Searching for the best lower bound from a fixed number of operators: 6 electrons in 5 orbitals of the molecule O=BCO with its B–C bond stretched to 2.45 Å

The molecule CH₃BO₂ (SMILES O=BCO, with its heavy atoms numbered from the left), with its B–C bond stretched from 1.57 to 2.45 Å. Bond lengths in Å: O1–B 1.19. We keep 6 electrons in 5 atom-centred combinations of RHF/cc-pVDZ orbitals, and freeze the other 24. They are 1 = p(O4), 2 = p(O1), 3 = p(B), 4 = sp(B→C), 5 = sp(C→B).

Let a_p and b_p remove an up and a down electron from orbital p, and E_pq = a_p†a_q + b_p†b_q. Then H = Σ h_pq E_pq + ½ Σ (pq|rs) (E_pq E_rs − δ_qr E_ps) is defined by these rounded integrals, with h_pq = h_qp and (pq|rs) = (qp|rs) = (rs|pq). Any others are set to zero. That can drop small repulsion integrals, apart from their mean field, which we add to h. With that and the rounding, this H is only a model of the active space. Energies are in millihartree.
h11 = −2021, h22 = −1829, h33 = −1589, h44 = −1814, h55 = −1736, h12 = 3, h13 = −6, h14 = −1, h15 = 63, h23 = −150, h24 = −1, h25 = −2, h34 = 21, h35 = 10, h45 = −105
(11|11) = 775, (11|22) = 121, (11|33) = 159, (11|44) = 191, (11|55) = 324, (22|22) = 828, (22|33) = 360, (22|44) = 285, (22|55) = 162, (33|33) = 508, (33|44) = 460, (33|55) = 234, (44|44) = 557, (44|55) = 314, (55|55) = 659
(15|15) = 3, (23|23) = 8, (24|24) = 2, (34|34) = 68, (45|45) = 8
(11|13) = −2, (11|14) = −2, (11|15) = 4, (11|23) = −3, (11|24) = 2, (11|34) = −10, (11|35) = −3, (11|45) = −11, (22|15) = 2, (22|23) = −15, (22|45) = −4, (33|13) = −2, (33|14) = −3, (33|15) = 2, (33|23) = 2, (33|45) = −5, (44|14) = −4, (44|15) = 4, (44|23) = −10, (44|34) = −2, (44|45) = 2, (55|15) = 8, (55|23) = −6, (55|34) = −3, (55|45) = −14
(24|34) = −9

E₀ is the lowest energy of this finite-basis H for 6 electrons with total spin 0. ⟨H⟩ is linear in the moments γ_pq = ⟨E_pq⟩ and Γ(pq|rs) = ⟨E_pq E_rs⟩ − δ_qr γ_ps, the spin-free one- and two-electron reduced density matrices (RDMs). As H is real, we can take the state to be real, with γ_pq = γ_qp and Γ(pq|rs) = Γ(rs|pq) = Γ(qp|sr). Minimizing ⟨H⟩ over all values of the moments that meet a chosen set of necessary conditions is a semidefinite program, and gives a lower bound (the variational 2-RDM method, or bootstrap).

Our operators are the excitations E_pq, the triplet excitations M_pq = √6 b_p†a_q, the singlet pairs S_pq = b_q a_p + b_p a_q, the triplet pairs T_pq = √6 a_q a_p, the hole pairs S† and T†, and c_p = √2 a_p and c†. The square roots only clear fractions. Averaging a state over all directions of its spin leaves γ and Γ unchanged, so we always do so, for trial states too. Then γ and Γ determine the averages of our operators' products. Normal ordering gives
⟨E_pq†E_rs⟩ = δ_pr γ_qs + Γ(qp|rs)
⟨M_pq†M_rs⟩ = 3δ_pr γ_qs − Γ(qp|rs) − 2Γ(qs|rp)
⟨S_pq†S_rs⟩ = Γ(pr|qs) + Γ(ps|qr)
For holes, add 2δ_pq w_rs + 2δ_rs w_pq − δ_ps w_rq − δ_rq w_ps to each Γ(pq|rs), where w = δ − γ.

The N-representability conditions that we impose are:
- Sum rules, two for the number of electrons and one for the total spin: Σ γ_pp = 6, Σ_r Γ(pq|rr) = 5γ_pq and Σ_r Γ(pr|rq) = −γ_pq.
- Box bounds: 0 ≤ γ_pp ≤ 2, 0 ≤ Γ(pp|qq) ≤ 4, and any other γ is within ±1 and Γ within ±2.
- ⟨A†A⟩ ≥ 0 for each single operator A above.
- The square O†O has ⟨O†O⟩ ≥ 0 for every real combination O of the operators in a chosen basis, so that their moment matrix ⟨A†B⟩ is positive semidefinite. It has a block for each type of operator, and the constant 1 counts as type E. Complete blocks give the P (S, T), Q (S†, T†) and G (E, M) conditions.

This H is small enough to diagonalize, so we do that first. To make a trial state, we take the main kets of the exact lowest state, and optimize and round their amplitudes. This trial state, which we don't normalize, gives an upper bound. In its kets, pq creates the singlet pair a_p†b_q† + a_q†b_p†, and pp creates a_p†b_p†.
ψ = 100|11 22 45⟩ + 83|11 22 44⟩ + 72|11 23 45⟩ + 52|11 23 44⟩ + 48|11 22 55⟩ + 35|11 23 55⟩ + 22|11 33 45⟩ + 20|14 22 55⟩ − 20|15 22 44⟩ + 16|11 33 44⟩ + 13|14 23 55⟩ + 12|11 33 55⟩ − 12|15 23 44⟩ + 7|11 25 34⟩ − 6|11 22 33⟩ + 4|14 33 55⟩ − 4|15 33 44⟩ + 2|15 22 33⟩ + 2|22 44 55⟩ + |13 22 45⟩ + |23 44 55⟩
Its energy is U ≈ −7370.322, and its correlation energy, counted from the determinant of its most occupied natural orbitals, is 49. The orbitals hold 1.95, 1.49, 0.51, 1.15 and 0.90 electrons. By the gap we mean U minus the lower bound, and by a gain or loss a rise or fall of the lower bound. We also solve with complete blocks beforehand, and use that bound and E₀ to judge our progress and decide when to stop.

We start with the operators that come nearest to annihilating ψ, those whose ⟨A†A⟩ in ψ is under 0.5 times its average over all states with this number and spin:
Block E: E12, E13, E14, E15, E24, E25, E33, E43, E53
Block M: M11, M12, M13, M14, M15, M23, M43, M45
Block S: S33, S34, S35, S55
Block S†: S11†, S12†, S13†, S14†, S15†, S22†, S44†
Block T: T23, T35, T45
Block T†: all but T24†, T25†, T34† and T35†
Block c: c3
Block c†: c1†
The bound is then −8187.

We may add 14 operators, and want the smallest gap. We first choose them greedily. At each step we look for single operators or small groups that would rule out the current minimizer, and shortlist them, mainly by cheap estimates that use ψ. We try each candidate by solving again, and keep the one that raises the bound most per operator. Those that we show or work through are picked afterwards: the winner, and a sample that favours large gains and violations. Choices are made before rounding, and ties or very near ties are broken arbitrarily. Gains, losses and computed bounds follow from the rounded gaps, so a very small gain or loss shows as zero. Moments, matrix entries, weights and other diagnostics are each rounded from unrounded values, so they can disagree in the last digits, or show as zero when small. Numbers are computed in floating point unless they are called proved. Proved bounds are rounded outwards, and the windows between them come from the printed numbers, as do percentages. By the minimizer we mean the optimal moments, taken near their analytic centre if they aren't unique.

The dual solution is a certificate: it writes ⟨H⟩ as the bound plus nonnegative terms, such as weighted squares. A term's slack is its value in ψ, so the slacks add up to the gap and show where the bound, or ψ, falls short. In a tight certificate, an operator's square can therefore have a large weight only if the operator nearly annihilates ψ. A certificate's split into squares isn't unique, so squares that we quote in different places can come from different splits. In tables, O combines the new operators, and perhaps some already in the basis, so that its square has a negative average at the minimizer.

Step 1. The gap is 817. We try 51 candidates, and show 6.
Terms with most slack, taking at most one from each block: 68(2 + Γ(34|34)) has 135; 154(1 + γ15) has 119.
The off-diagonal moments that lower the minimizer's energy most, relative to ψ, are Γ(34|34) = −2 (−0.02 in ψ; coefficient 68 in ⟨H⟩, counting every term with this moment), γ15 = −1 (−0.23 in ψ; coefficient 126 in ⟨H⟩), γ23 = 1 (0.83 in ψ; coefficient −300 in ⟨H⟩) and Γ(45|55) = 2 (0.35 in ψ; coefficient −28 in ⟨H⟩).
add | O | ⟨O†O⟩ | in ψ | gain
E34 | E34 + E43 | −3.1 | 1.0 | 83
M24 | M24 − 0.8 M23 | −8.6 | 0.91 | 16
M44 | M44 − M45 | −13 | 0.7 | 71
S23 | S23 + S33 | −7.7 | 1.6 | 67
S44 | S44 + S55 | −7.7 | 2.4 | 125
S33† | S22† + 0.9 S33† | −6.7 | 2.5 | 137
We keep S33†, which puts a singlet pair into p(B).

Step 2. The gap is 680. We try 50 candidates, and show 7.
Slack in each block or other part of the certificate, leaving out any that rounds to zero: box bounds 478, single operators 118, E 5, M 1, S 17, S† 60, T 1.
The minimizer has Γ(23|33) = −2 (0.15 in ψ; coefficient 4 in ⟨H⟩), γ22 = 1.09, γ23 = 1, γ33 = 0.91, Γ(22|33) = 0.00, Γ(23|32) = 0.00 and Γ(33|33) = 0.76. For O = S23† + 0.9 S33†,
⟨O†O⟩ = [2 − γ22 − γ33 + Γ(22|33) + Γ(23|32)] + 0.81[4 − 4γ33 + 2Γ(33|33)] + 1.8[2Γ(23|33) − 2γ23] = 0.00 + 1.52 − 10.80 = −9.28, against 0.11 in ψ.
Adding S23† would constrain γ23, Γ(23|33) and Γ(22|23), whose box-bound terms have slack 51 + 34 + 24 = 109. It gains 98.
Other candidates:
add | O | ⟨O†O⟩ | in ψ | gain
E11 | E11 + E53 + 0.9 E24 − 0.9 E25 | −7.4 | 4.3 | 130
E51 | E15 + 0.8 E51 | −2.5 | 0.81 | 5
M33 | M33 − 0.8 M23 | −7.4 | 2.2 | 56
M44 | M44 − 0.9 M45 | −10 | 0.8 | 79
M55 | M15 − 0.8 M55 | −7.4 | 0.76 | 64
c5† | c1† − 0.6 c5† | −0.75 | 0.17 | 78
We keep E11, which counts the electrons in p(O4).

Step 3. The gap is 550. We try 50 candidates, and show 9.
(a) The minimizer has Γ(24|43) = 2 (−0.50 in ψ; coefficient −18 in ⟨H⟩), Γ(23|44) = 2 (0.95 in ψ; coefficient −20 in ⟨H⟩), Γ(22|44) = 2.09, Γ(24|42) = −0.60, Γ(33|44) = 0.46 and Γ(34|43) = −0.44. For O = S34 − 0.8 S24,
⟨O†O⟩ = [Γ(33|44) + Γ(34|43)] + 0.64[Γ(22|44) + Γ(24|42)] − 1.6[Γ(23|44) + Γ(24|43)] = 0.02 + 0.95 − 6.40 = −5.43, against 0.11 in ψ.
Adding S24 would constrain Γ(24|43) and Γ(23|44), whose box-bound terms have slack 39 + 8 = 47. It gains 55.
(b) The minimizer has Γ(23|33) = −2 (0.15 in ψ; coefficient 4 in ⟨H⟩), γ33 = 0.83, Γ(22|33) = 0.05, Γ(23|32) = −0.02 and Γ(33|33) = 0.65. For O = M33 − 0.9 M23,
⟨O†O⟩ = [3γ33 − 3Γ(33|33)] + 0.81[3γ33 − 2Γ(22|33) − Γ(23|32)] + 5.4Γ(23|33) = 0.54 + 1.95 − 10.80 = −8.31, against 2.3 in ψ.
Adding M33 would constrain Γ(23|33), whose box-bound term has slack 40. It gains 52.
(c) The minimizer has γ11 = 1.78, Γ(11|11) = 1.56, Γ(11|23) = 1.99 and Γ(11|33) = 1.64. For O = E23 + 0.8 E33 − 0.6 E11,
⟨O†O⟩ = [γ33 + Γ(23|32)] + 0.64[γ33 + Γ(33|33)] + 0.36[γ11 + Γ(11|11)] + 1.6Γ(23|33) − 1.2Γ(11|23) − 0.96Γ(11|33) = 0.81 + 0.95 + 1.20 − 3.20 − 2.39 − 1.57 = −4.20, against 0.04 in ψ.
Adding E23 would constrain Γ(23|33), whose box-bound term has slack 40. It gains 108.
Gains from other candidates: M34 → 2; M44 → 64; M54 → 10; M55 → 57; S23 → 62; S23† → 98.
We keep E23, which moves an electron from p(B) to p(O1). The new certificate has E23 in the square of E23 − 0.7 E11 + 0.31 E33 − 0.06 E12 + …, with weight 54.

Step 4. The gap is 442. We try 50 candidates, and show 15.
Terms with most slack: 32(2 − Γ(45|55)) has 53; the square of S22† + 0.57 S44† + 0.39 S33† + 0.07 S15† + … with weight 53 has 45.
(a) The minimizer has Γ(23|44) = 2 (0.95 in ψ; coefficient −20 in ⟨H⟩), Γ(24|43) = 0.60 (−0.50 in ψ; coefficient −18 in ⟨H⟩), γ22 = 1.07 (1.49 in ψ), γ23 = 1, γ33 = 0.93, Γ(22|44) = 1.84, Γ(24|42) = −0.47, Γ(33|44) = 0.77 and Γ(34|43) = −0.60. For O = M42 + 0.6 M43,
⟨O†O⟩ = [3γ22 − 2Γ(22|44) − Γ(24|42)] + 0.36[3γ33 − 2Γ(33|44) − Γ(34|43)] + 1.2[3γ23 − 2Γ(23|44) − Γ(24|43)] = 0.00 + 0.67 − 1.92 = −1.25, against 3.4 in ψ.
Adding M42 would constrain γ23 and Γ(23|44), whose box-bound terms have slack 32 + 8 = 40. It gains 0.
(b) The minimizer has Γ(15|55) = −2 (−0.13 in ψ; coefficient 16 in ⟨H⟩) and Γ(45|55) = 2 (0.35 in ψ; coefficient −28 in ⟨H⟩). For A = M55, B = M15 and C = M45,
⟨A†A⟩ = 3γ55 − 3Γ(55|55) = 3
⟨A†B⟩ = −3Γ(15|55) = 6, ⟨B†B⟩ = 3γ55 − 2Γ(11|55) − Γ(15|51) = 0.69
⟨A†C⟩ = −3Γ(45|55) = −6, ⟨B†C⟩ = −2Γ(14|55) − Γ(15|54) = 0.07, ⟨C†C⟩ = 3γ55 − 2Γ(44|55) − Γ(45|54) = 2.12
So O = A − 0.9B + 0.7C has ⟨O†O⟩ = −15, against 0.5 in ψ.
Adding M55 would constrain Γ(45|55), Γ(25|53), Γ(15|55) and Γ(34|55), whose box-bound terms have slack 53 + 30 + 15 + 4 = 102. It gains 56.
(c) The minimizer has Γ(45|55) = 2 (0.35 in ψ; coefficient −28 in ⟨H⟩), Γ(45|45) = −2 (0.26 in ψ; coefficient 8 in ⟨H⟩), γ44 = 1.23, γ45 = 1, γ55 = 1, Γ(45|54) = −0.16 and Γ(55|55) = 0. For O = E54 − E55 + 0.9 E45,
⟨O†O⟩ = [γ44 + Γ(45|54)] + [γ55 + Γ(55|55)] + 0.81[γ55 + Γ(45|54)] − 2[γ45 + Γ(45|55)] + 1.8Γ(45|45) − 1.8Γ(45|55) = 1.07 + 1.00 + 0.68 − 6.00 − 3.60 − 3.60 = −10.45, against 1.5 in ψ.
Adding E45, E54 and E55 would constrain Γ(45|55), γ45, Γ(45|45), Γ(15|55) and 2 more, whose box-bound terms have slack 53 + 31 + 18 + 15 + 4 = 121. They gain 206, and separately they gain 21, 16 and 29.
Gains from other candidates: E22 → 40; E32 → 55; M24 → 8; M33 → 9; M34 → 2; M44 → 35; S15 → 17; S45 → 67; S45† → 43; S55† → 39; T34 → 1; T24† → 4.
We keep E45, E54 and E55. The operator E54 − 1.2 E55 takes an electron from the antibonding combination of sp(B→C) and sp(C→B), φ4 − 1.2φ5 (where φ_p is orbital p), which holds only 0.14 electrons. So its square averages to only 0.42 in ψ, against 1.8 for E54 alone. The new certificate has E54 in the square of E55 − 0.64 E54 − 0.39 E33 − 0.08 E45 + …, with weight 80, and its cross terms with E54 supply −103 of the coefficient −210 of γ45 in ⟨H⟩.

Step 5. The gap is 236.1. We try 50 candidates.
Slack by part: box bounds 76, single operators 35, E 66, M 1, S 12, S† 45, T† 1.
Terms with most slack: the square of S22† + 0.73 S44† + 0.29 S33† + 0.14 S15† + … with weight 54 has 37; the square of S55† with weight 42 has 35; 192(1 − γ23) has 32.
Off the diagonal, the energy is lowered most by γ23 = 1 (0.83 in ψ; coefficient −300 in ⟨H⟩), Γ(24|43) = 1.67 (−0.50 in ψ; coefficient −18 in ⟨H⟩), γ15 = −0.43 (−0.23 in ψ; coefficient 126 in ⟨H⟩) and Γ(34|34) = −0.33 (−0.02 in ψ; coefficient 68 in ⟨H⟩).
As a check, we then solve for each operator not yet in block E, with these gains: the constant → 53.2; E21 → 2.4; E22 → 57.5; E31 → 0.3; E32 → 42.5; E34 → 16.7; E35 → 27.3; E41 → 3.0; E42 → 23.5; E44 → 25.6; E51 → 33.4; E52 → 21.5.
And for each not yet in block M: M21 → 0.0; M22 → 13.6; M24 → 3.4; M25 → 1.7; M31 → 0.0; M32 → 0.0; M33 → 12.2; M34 → 0.1; M35 → 0.0; M41 → 0.0; M42 → 5.5; M44 → 19.1; M51 → 8.8; M52 → 2.0; M53 → 5.4; M54 → 7.2; M55 → 20.6.
And for each not yet in block S: S11 → 5.5; S12 → 0.0; S13 → 2.3; S14 → 7.6; S15 → 17.3; S22 → 0.0; S23 → 6.9; S24 → 15.1; S25 → 8.1; S44 → 6.2; S45 → 13.8.
The best of these is also the best of our candidates. We keep E22, which counts the electrons in p(O1). The sum E22 + E33 counts the electrons in p(O1) and p(B) together, and that number fluctuates much less than its parts: its variance is 0.0030 in ψ, against 0.30 for E22 alone. The new certificate has E22 in the square of E55 − 0.49 E33 − 0.37 E22 + 0.34 E15 + …, with weight 133.

Steps 6 to 12, showing only what we keep:
step | gap | add | O | ⟨O†O⟩ | in ψ | gain
6 | 178.6 | S23† | S22† + 0.6 S23† | −0.82 | 0.072 | 54.3
7 | 124.3 | M55 | M23 − 0.7 M55 | −3.0 | 1.2 | 44.6
8 | 79.7 | 1 | E55 + 0.5 E45 − 1.5 | −0.14 | 0.084 | 24.1
9 | 55.6 | S44 | S33 + 0.6 S44 | −0.66 | 0.39 | 11.1
10 | 44.5 | M54 | M23 + 0.9 M54 − 0.6 M55 | −1.7 | 0.21 | 9.3
11 | 35.2 | E51 | E15 + 0.8 E51 | −2.4 | 0.81 | 6.7
12 | 28.52 | S25 | S34 − 0.7 S25 | −0.44 | 0.082 | 5.99

With 14 operators added, the bound is −7392.85 and the gap is 22.53.

Later choices can make earlier ones redundant, so we next try swaps. We take out each of the added operators in turn, try up to 20 likely others in its place, and list the best of them. For up to seven rounds we make the best swap, unless it gains very little. After the first round, a table may show only the best swap and a random sample of the others.

Swap 1. The gap is 22.53.
Slack by part: E 7.6, M 1.2, S 11.8, S† 0.8, T 0.1, T† 1.0.
Off the diagonal, the energy is lowered most by Γ(34|34) = −0.25 (−0.02 in ψ; coefficient 68 in ⟨H⟩), γ23 = 0.866 (0.835 in ψ; coefficient −300 in ⟨H⟩), Γ(34|43) = −0.44 (−0.33 in ψ; coefficient 68 in ⟨H⟩) and γ15 = −0.257 (−0.229 in ψ; coefficient 126 in ⟨H⟩).
take out | gap without it | put in | gap then
1 | 31.9 | E44 | 22.53
E11 | 27.86 | S23 | 21.43
E22 | 116.3 | E44 | 22.53
E23 | 122.1 | M33 | 91.4
E45 | 44.1 | M44 | 35.7
E51 | 29.14 | S23 | 22.54
E54 | 38.2 | M44 | 28.59
E55 | 102.1 | E44 | 22.53
M54 | 31.0 | S45 | 23.93
M55 | 43.0 | M44 | 22.41
S25 | 28.52 | S23 | 22.94
S44 | 35.8 | E34 | 24.49
S23† | 90.8 | E32 | 35.6
S33† | 41.5 | E32 | 23.50
Without E11, the minimizer has Γ(34|34) = −0.30 (−0.02 in ψ; coefficient 68 in ⟨H⟩), Γ(22|33) = 0.50, Γ(23|32) = 0.50, Γ(23|33) = 0.18, Γ(24|34) = 0.17, Γ(33|33) = 0.15 and Γ(44|44) = 0.60. For O = S33 − 0.5 S23 + 0.5 S44,
⟨O†O⟩ = 2Γ(33|33) + 0.25[Γ(22|33) + Γ(23|32)] + 0.5Γ(44|44) − 2Γ(23|33) + 2Γ(34|34) − Γ(24|34) = 0.30 + 0.25 + 0.30 − 0.36 − 0.60 − 0.17 = −0.28, against 0.21 in ψ.
We swap E11 for S23.

Swap 2. The gap is 21.43.
Terms with most slack: the square of S33 + 0.46 S44 − 0.4 S23 − 0.03 S34 + … with weight 30 has 5; the square of E23 − 0.84 E22 + 0.41 E13 − 0.39 E15 + … with weight 61 has 2.8.
take out | gap without it | put in | gap then
1 | 28.53 | E44 | 17.07
E54 | 38.3 | M44 | 24.71
M55 | 55.2 | M44 | 20.70
S23 | 27.86 | E11 | 22.53
S33† | 43.2 | S22 | 22.70
Without the constant, the minimizer has Γ(25|44) = 2 (0.00 in ψ; coefficient 0 in ⟨H⟩), γ44 = 1.23, γ55 = 0.89, Γ(25|52) = −0.53 and Γ(44|44) = 0.57. For O = E25 − 0.7 E44,
⟨O†O⟩ = [γ55 + Γ(25|52)] + 0.49[γ44 + Γ(44|44)] − 1.4Γ(25|44) = 0.36 + 0.88 − 2.80 = −1.56, against 1.0 in ψ.
We swap the constant for E44.

Swap 3. The gap is 17.07.
take out | gap without it | put in | gap then
E45 | 46.5 | M44 | 30.2
E51 | 29.56 | 1 | 22.54
M55 | 41.9 | M44 | 16.12
S23 | 23.49 | M44 | 20.72
S25 | 24.68 | S24 | 18.41
S44 | 32.9 | E34 | 25.88
Without M55, the minimizer has Γ(45|45) = −0.09 (0.26 in ψ; coefficient 8 in ⟨H⟩), γ44 = 1.17, γ45 = 0.86, γ55 = 0.92, Γ(44|44) = 0.46, Γ(44|45) = 0.55, Γ(44|55) = 0.87 and Γ(45|54) = 0.62. For O = M45 − M54 − 0.9 M44,
⟨O†O⟩ = [3γ55 − 2Γ(44|55) − Γ(45|54)] + [3γ44 − 2Γ(44|55) − Γ(45|54)] + 0.81[3γ44 − 3Γ(44|44)] + 6Γ(45|45) − 1.8[3γ45 − 3Γ(44|45)] − 5.4Γ(44|45) = 0.40 + 1.15 + 1.73 − 0.54 − 1.67 − 2.97 = −1.90, against 0.39 in ψ.
We swap M55 for M44.

Swap 4. The gap is 16.12.
Off the diagonal, the energy is lowered most by Γ(34|43) = −0.44 (−0.33 in ψ; coefficient 68 in ⟨H⟩), Γ(34|34) = −0.13 (−0.02 in ψ; coefficient 68 in ⟨H⟩), γ15 = −0.252 (−0.229 in ψ; coefficient 126 in ⟨H⟩) and γ23 = 0.839 (0.835 in ψ; coefficient −300 in ⟨H⟩).
take out | gap without it | put in | gap then
E22 | 156.4 | S22 | 23.34
E23 | 103.2 | S22 | 28.65
E44 | 32.1 | 1 | 20.70
E45 | 32.0 | S24 | 23.84
E51 | 26.66 | M51 | 19.73
E54 | 36.7 | M55 | 20.40
E55 | 98.8 | 1 | 20.26
M44 | 41.9 | M55 | 17.07
M54 | 30.6 | S45 | 17.83
S23 | 23.15 | E34 | 20.51
S25 | 20.73 | E52 | 16.88
S44 | 30.7 | S55† | 23.70
S23† | 72.4 | E32 | 39.4
S33† | 38.0 | E32 | 18.88
These swaps would gain very little, if anything, so we stop.

A greedy search favours the blocks that it has already opened. So for each block that lacks more than 5 operators at the start, we also try filling it first, and using the others only once it stops gaining. In both stages we undo any last steps that gain little per operator. These are the operators picked, with the gap after each:
Block E first: E11 → 683; E23 → 573; E34 and E55 → 421; E45 and E54 → 247.5; the constant → 188.9; E22 → 154.7; E32 → 91.7; E42 → 62.0; E51 → 54.7; E52 → 52.7; E35 → 51.2; E41 → 50.1.
Block M first: M34 → 728; M44 → 642; M54 → 584; M55 → 509; M22 → 460; M32 → 384; M51 → 350; M41 → 297.5; M42 → 275.6; M24 → 180.0; M52 and M53 → 157.7; M25 and M35 → 53.7.
Block S first: S44 → 692; S45 → 621; S23 → 557; S11 and S15 → 511; S14 → 467; S22 → 449; S24 → 390; S25 → 333; S12 → 325; S13 → 298.4; S23† → 177.2; S55† → 95.6; S45† → 58.1.
Block S† first: S33† → 680; S23† → 582; S45† → 528; S55† → 495; S25† and S35† → 357; S34† → 333; S24† → 220.6; S45 → 107.7; E42 → 88.7; M52 and M53 → 49.1; S44 → 32.3; S15 → 26.68.
Block T first: T14 → 781; T25 → 737; T12, T13 and T15 → 638; T24 → 616; S33† → 488; S23† → 419; M55 → 337; E22 and E23 → 196.1; E55 → 139.3; M54 → 99.8; M44 → 84.7.
We also try a beam search, with a tighter shortlist. It extends each basis by only its most promising candidates, and keeps the best four such bases of each size, counting those with equal gaps as one. It picks these, with the gap after each: S33† → 680; the constant → 560; E23 → 462; E45, E54 and E55 → 208.4; E22 → 173.7; S23† → 115.7; M55 → 63.4; E11 → 55.6; M54 → 44.7; E34 → 33.9; E42 → 22.68; E51 → 15.91.

We can also work downwards, by completing blocks and then repeatedly dropping the new operators that the certificate needs least, until few enough are left:
blocks completed | new operators | gap with them all | left after pruning | gap
all | 72 | 2.642 | E22, E23, E34, E44, E45, E51, E54, E55, M33, M44, M54, S23†, S33†, S45† | 19.32
We also try completing block E or block M, but even that doesn't beat the greedy choice, so we don't prune them.

The best choice that we kept is the constant, E11, E22, E23, E34, E42, E45, E51, E54, E55, M54, M55, S23† and S33†, with a gap of 15.91 against the greedy 22.53. It has 12 operators in common with the greedy choice.

Completing every block, which gives all of P, Q and G, would leave a gap of 2.642. Adding the T1 and T2 conditions as well, ⟨O†O + OO†⟩ ≥ 0 for every cubic O, would leave 0.349.

The sum-of-squares certificate for the conditions that we chose, rounded to rational numbers and verified in exact arithmetic, proves E₀ ≥ −7386.24. These are some of its main squares:
weight | operator | slack
250 | E55 + 0.34 E45 + 0.32 E11 − 1.54 + … | 2.8
141 | E22 − 0.59 E23 + 0.4 E14 − 1.77 + … | 1.5
92 | E43 − 0.46 E42 + 0.36 E34 + 0.13 E24 + … | 5.2
60 | E33 + 0.88 E23 + 0.6 E14 − 1.32 + … | 1.6
52 | E24 + 0.72 E34 + 0.14 E25 − 0.11 E14 + … | 1.6
25 | M55 + 0.88 M45 − 0.65 M54 + 0.32 M11 + … | 0.5
The operator E22 − 1.7 E23 takes an electron from the antibonding combination of p(O1) and p(B), φ2 − 1.7φ3, which holds only 0.03 electrons. So its square averages to only 0.15 in ψ, against 2.5 for E22 alone.
The operator E43 − 0.6 E42 takes an electron from the antibonding combination of p(B) and p(O1), φ3 − 0.6φ2, which holds only 0.04 electrons. So its square averages to only 0.028 in ψ, against 0.18 for E43 alone.
The operator E24 + 0.6 E34 puts an electron into the bonding combination of p(O1) and p(B), φ2 + 0.6φ3, which already holds 1.97 electrons. So its square averages to only 0.026 in ψ, against 0.34 for E24 alone.

With the trial state, we have proved −7386.24 ≤ E₀ ≤ −7370.32, a window of 15.92, or 32% of ψ's correlation energy. Our earlier diagonalization gave E₀ ≈ −7370.67, so the lower bound is off by 15.57 and the upper by 0.35.